Heisenberg network of six spins with a mode that stretches two bonds

With Pauli matrices X, Y, Z, and no cut-off on the quanta, whose energy is the unit,
H = h + a†a + gV(a + a†), g = 0.2,
h = 0.25(X₁X₂ + Y₁Y₂ + Z₁Z₂ + X₂X₃ + Y₂Y₃ + Z₂Z₃ + X₂X₅ + Y₂Y₅ + Z₂Z₅ + X₂X₆ + Y₂Y₆ + Z₂Z₆ + X₃X₄ + Y₃Y₄ + Z₃Z₄ + X₃X₅ + Y₃Y₅ + Z₃Z₅ + X₃X₆ + Y₃Y₆ + Z₃Z₆ + X₄X₅ + Y₄Y₅ + Z₄Z₅ + X₄X₆ + Y₄Y₆ + Z₄Z₆ + X₅X₆ + Y₅Y₆ + Z₅Z₆),
V = X₂X₃ + Y₂Y₃ + Z₂Z₃ + X₅X₆ + Y₅Y₆ + Z₅Z₆.
Enclose the lowest energy E.

Bounds are rounded outwards (lower ones down, upper ones up). Gaps come from the printed numbers.

h has the lowest level −2.366. With |A|² = A†A, dropping |a + gV|² leaves h − 0.04V² ≥ −3.377, where
V² = 6 − 2(X₂X₃ + Y₂Y₃ + Z₂Z₃ + X₅X₆ + Y₅Y₆ + Z₅Z₆) + 2(X₂X₃X₅X₆ + X₂X₃Y₅Y₆ + X₂X₃Z₅Z₆ + Y₂Y₃X₅X₆ + Y₂Y₃Y₅Y₆ + Y₂Y₃Z₅Z₆ + Z₂Z₃X₅X₆ + Z₂Z₃Y₅Y₆ + Z₂Z₃Z₅Z₆).
The bound ignores the commutators
C = [h, V] = −0.5i(X₁Y₂Z₃ − X₁Z₂Y₃ − Y₁X₂Z₃ + Y₁Z₂X₃ + Z₁X₂Y₃ − Z₁Y₂X₃ − X₂Y₃Z₄ + X₂Z₃Y₄ + Y₂X₃Z₄ − Y₂Z₃X₄ − Z₂X₃Y₄ + Z₂Y₃X₄),
D = [V, C] = −2(X₁X₂ + Y₁Y₂ + Z₁Z₂ − X₁X₃ − Y₁Y₃ − Z₁Z₃ − X₂X₄ − Y₂Y₄ − Z₂Z₄ + X₃X₄ + Y₃Y₄ + Z₃Z₄),
C†C = 3 − 0.5(X₁X₂ + Y₁Y₂ + Z₁Z₂ + X₁X₃ + Y₁Y₃ + Z₁Z₃ + X₂X₄ + Y₂Y₄ + Z₂Z₄ + X₃X₄ + Y₃Y₄ + Z₃Z₄) − X₁X₄ − Y₁Y₄ − Z₁Z₄ − X₂X₃ − Y₂Y₃ − Z₂Z₃ + X₁X₂X₃X₄ + Y₁Y₂Y₃Y₄ + Z₁Z₂Z₃Z₄ + 0.5(X₁X₂Y₃Y₄ + X₁X₂Z₃Z₄ + X₁Y₂X₃Y₄ + X₁Z₂X₃Z₄ + Y₁X₂Y₃X₄ + Y₁Y₂X₃X₄ + Y₁Y₂Z₃Z₄ + Y₁Z₂Y₃Z₄ + Z₁X₂Z₃X₄ + Z₁Y₂Z₃Y₄ + Z₁Z₂X₃X₄ + Z₁Z₂Y₃Y₄).

Eigenstates have ⟨[H, Va]⟩ = ⟨(C − V)a − gV²⟩ = 0. Adding cg times this and its adjoint turns the square into |a + g(1 − c)V − gcC|², and leaves h − g²[(1 + c²)V² − c(1 − c)D + c²C†C]. Its lowest level, a lower bound on E for any c, is at least −3.366 at c = 0.03, −3.360 at 0.05, −3.354 at 0.1, −3.359 at 0.15 and −3.375 at 0.2 (near the best of eleven values tried, 20 ms in all). For c = 0.1 the operator is
h − 0.0404V² + 0.0036D − 0.0004C†C.

The adiabatic bound works with the coordinate q = (a + a†)/2 instead. The zero-point energy of an oscillator of frequency κ gives a†a ≥ (1 − κ²)q² − (1 − κ)/2, and what is left can be minimized at each q. The lowest level of h + 0.4qV is concave in q, so it lies above its chords, and its slope is at most 2.4 in size. At q = −1.4, −1.2, …, 1.4 it is at least −3.371, −3.216, −3.063, −2.911, −2.763, −2.62, −2.485, −2.367, −2.701, −3.064, −3.451, −3.857, −4.279, −4.713, −5.156. With κ = 0.2 the worst piece is −2.109 − 2.17q + 0.96q² − 0.4, at q ≈ 1.130, so E ≥ −3.736. A finer and wider grid gives −3.735 at κ = 0.2, and a coherent state at q = 1.1 gives E ≤ −3.284.

Ritz gives −2.885 with 1 quantum, −3.128 with 2, −3.287 with 4 and −3.310796 with 8. From below, E ≥ x if every 64×64 pivot Fₙ = h + n − x − (n + 1)g²VFₙ₊₁⁻¹V is positive, where a completed square shows Fₙ ≥ n/2 for large n. With that and Ritz at 20 quanta, E is in [−3.3108476, −3.3108475] (0.1 s). Relative to the shift from h's level (≈ 0.945) the gaps are 7.0% (square), 4.6% (commutator) and 45% (adiabatic).

uncertified means | h | V² | D | C†C
lowest level at c = 0 | −2.20 | 29.51 | 11.14 | 12.00
at c = 0.1 | −2.18 | 29.93 | 10.86 | 12.00
Ritz state, with ⟨a†a⟩ ≈ 1.1 | −2.13 | 30.57 | 10.08 | 12.00

As g varies, with the lower bounds on the left:
g | square | commutator (c) | adiabatic (κ) | E | coherent state
0.05 | −2.417 | −2.415 (0.15) | −2.585 (0.8) | [−2.411, −2.410] | −2.406
0.1 | −2.581 | −2.572 (0.15) | −2.855 (0.55) | [−2.557, −2.556] | −2.542
0.15 | −2.888 | −2.871 (0.1) | −3.217 (0.35) | [−2.840, −2.839] | −2.813
0.2 | −3.377 | −3.354 (0.1) | −3.735 (0.2) | [−3.311, −3.310] | −3.284
0.3 | −4.981 | −4.961 (0.05) | −5.391 (0.1) | [−4.920, −4.919] | −4.907
0.4 | −7.403 | −7.390 (0.03) | −7.847 (0.05) | [−7.361, −7.360] | −7.356